Glauber dynamics of the Ising ferromagnet in a field on the dice lattice

Every site of the dice lattice (each hub site has 6 neighbours; each rim site has 3 neighbours) has a spin + or −. A configuration's weight has a factor 3/2 per bond with equal spins and 2 per +. At rate 1 each site is redrawn given the rest. Bound the generator's least nonzero decay rate Δ, for all large periodic systems whose sides are multiples of 6 cells.

All bounds and ranges are rounded outwards (lower limits down, upper ones up). The percentage width comes from the printed bounds.

Dobrushin's bound. A one-site difference between two coupled copies heals at rate 1. It spreads to a neighbour no faster than its influence, the total variation by which it changes that neighbour's law. So Δ ≥ 1 − Σ influence. Throughout, outside neighbours are treated as independent, even if shared or adjacent, which only adds cases. A site's law, as one neighbour (the partner) changes, with one row for each value of its odds:
other neighbours | odds +:− without the partner | P(+) if the partner is +, − | influence (decimals rounded up)
hub site:
+++++ | 243:16 | 729/761, 81/89 | 0.0479
++++− | 27:4 | 81/89, 9/11 | 90/979
+++−− | 3:1 | 9/11, 2/3 | 5/33
++−−− | 4:3 | 2/3, 8/17 | 10/51
+−−−− | 16:27 | 8/17, 32/113 | 360/1921
−−−−− | 64:243 | 32/113, 128/857 | 0.1339
rim site:
++ | 9:2 | 27/31, 3/4 | 15/124
+− | 2:1 | 3/4, 4/7 | 5/28
−− | 8:9 | 4/7, 16/43 | 60/301
Here weighting hub and rim sites 10:7 multiplies each term by the neighbour's weight over the site's, and 1 − max((21/5)·60/301, (30/7)·10/51) gives Δ ≥ 19/119.

Pairs. Minus the generator is a sum H of projectors hₓ = 1 − (conditional average over site x), which commute unless adjacent, so H² ≥ H + Σ{h,h′} over bonds. Also {h,h′} ≥ −c(th + h′/t) for any t > 0, with c the two sites' maximal correlation given the rest. The largest distinct values:
their odds without each other | joint weights | c²
3:1, 2:1 | [[18,6], [4,3]] | 30²/(24·7·22·9) = 25/924
3:1, 8:9 | [[72,54], [16,27]] | 1080²/(126·43·88·81) = 0.0302
4:3, 2:1 | [[24,8], [12,9]] | 120²/(32·21·36·17) = 25/714
4:3, 8:9 | [[32,24], [16,27]] | 480²/(56·43·48·51) = 0.0391
16:27, 2:1 | [[96,32], [108,81]] | 4320²/(128·189·204·113) = 0.0335
16:27, 8:9 | [[128,96], [144,243]] | 17280²/(224·387·272·339) = 0.0374
So c ≤ 0.1978. Then weighting hub and rim sites 17:12 multiplies each term by the neighbour's weight over the site's, and 1 − max((72/17)·0.1978, (17/4)·0.1978) gives Δ ≥ 0.159.

The coefficient of h may depend on the other sites, which h leaves alone. An exact check shows {h,h′} + ah + a′h′ ≥ 0 with these a, listed by the site's odds without its partner, for partner +, −:
hub site: 243:16 → 0.12, −0.02; 27:4 → 0.15, 0; 3:1 → 0.18, 0.04; 4:3 → 0.2, 0.08; 16:27 → 0.2, 0.11; 64:243 → 0.16, 0.12
rim site: 9:2 → 0.24, 0.09; 2:1 → 0.31, 0.16; 8:9 → 0.39, 0.24
Over its bonds, a site's a add up, for example, to −0.02 + 5·0.15 = 0.73 amid +++++− (hub); 2·0 + 4·0.18 = 0.72 amid ++++−− (hub); 3·0.04 + 3·0.2 = 0.72 amid +++−−− (hub); 4·0.08 + 2·0.2 = 0.72 amid ++−−−− (hub); 0.09 + 2·0.31 = 0.71 amid ++− (rim); 2·0.16 + 0.39 = 0.71 amid +−− (rim); 3·0.24 = 0.72 amid −−− (rim). The largest possible sum is 0.73, so Δ ≥ 0.27.

Clusters. A semidefinite program shares the products in H² among the bonds and the connected sets of k sites, so that each set's Σb{h,h′} + Σah is ≥ 0 for every boundary. Then Δ ≥ 1 − Σa, summed over the sets that contain a site.
k | shapes | boundary cases | Δ ≥ (each a constant) | Δ ≥ (each a depends on the neighbours) | unknowns in the latter | seconds
2 | 1 | 18 | 0.161 | 0.309 | 18 | 0.03
3 | 2 | 90 | 0.186 | 0.349 | 61 | 0.1
4 | 4 | 339 | 0.226 | 0.394 | 136 | 2
Without the positive products of non-neighbours, k = 4 gives 0.331.

Upper bound. Δ ≤ ⟨H²⟩/⟨H⟩ for any test function. Take Σεₓuₓ, with u = 1, −1 on +, − and ε of one sign, of size 3:2 on hub and rim sites. With dₓ = hₓuₓ, the ratio is 1 + 2Σ_bonds Re(ε*ε′)⟨dd′⟩/Σ_sites |ε|²⟨d²⟩. Each average lies between its extremes over all boundary conditions of a surrounding patch:
patch | ⟨d²⟩ hub | ⟨d²⟩ rim | ⟨dd′⟩ | Δ ≤
9 sites (0.02 s) | 0.334 to 0.708 | 0.514 to 0.819 | −0.13 to −0.042 | 0.767
14 sites (0.04 s) | 0.35 to 0.588 | 0.531 to 0.717 | −0.103 to −0.045 | 0.707
20 sites (0.6 s) | 0.357 to 0.487 | 0.541 to 0.627 | −0.0779 to −0.0478 | 0.634
Per cell, the last is 1 + (−72·0.0478)/(9·0.487 + 8·0.627). So 0.394 ≤ Δ ≤ 0.634, a width of 38% of the upper bound.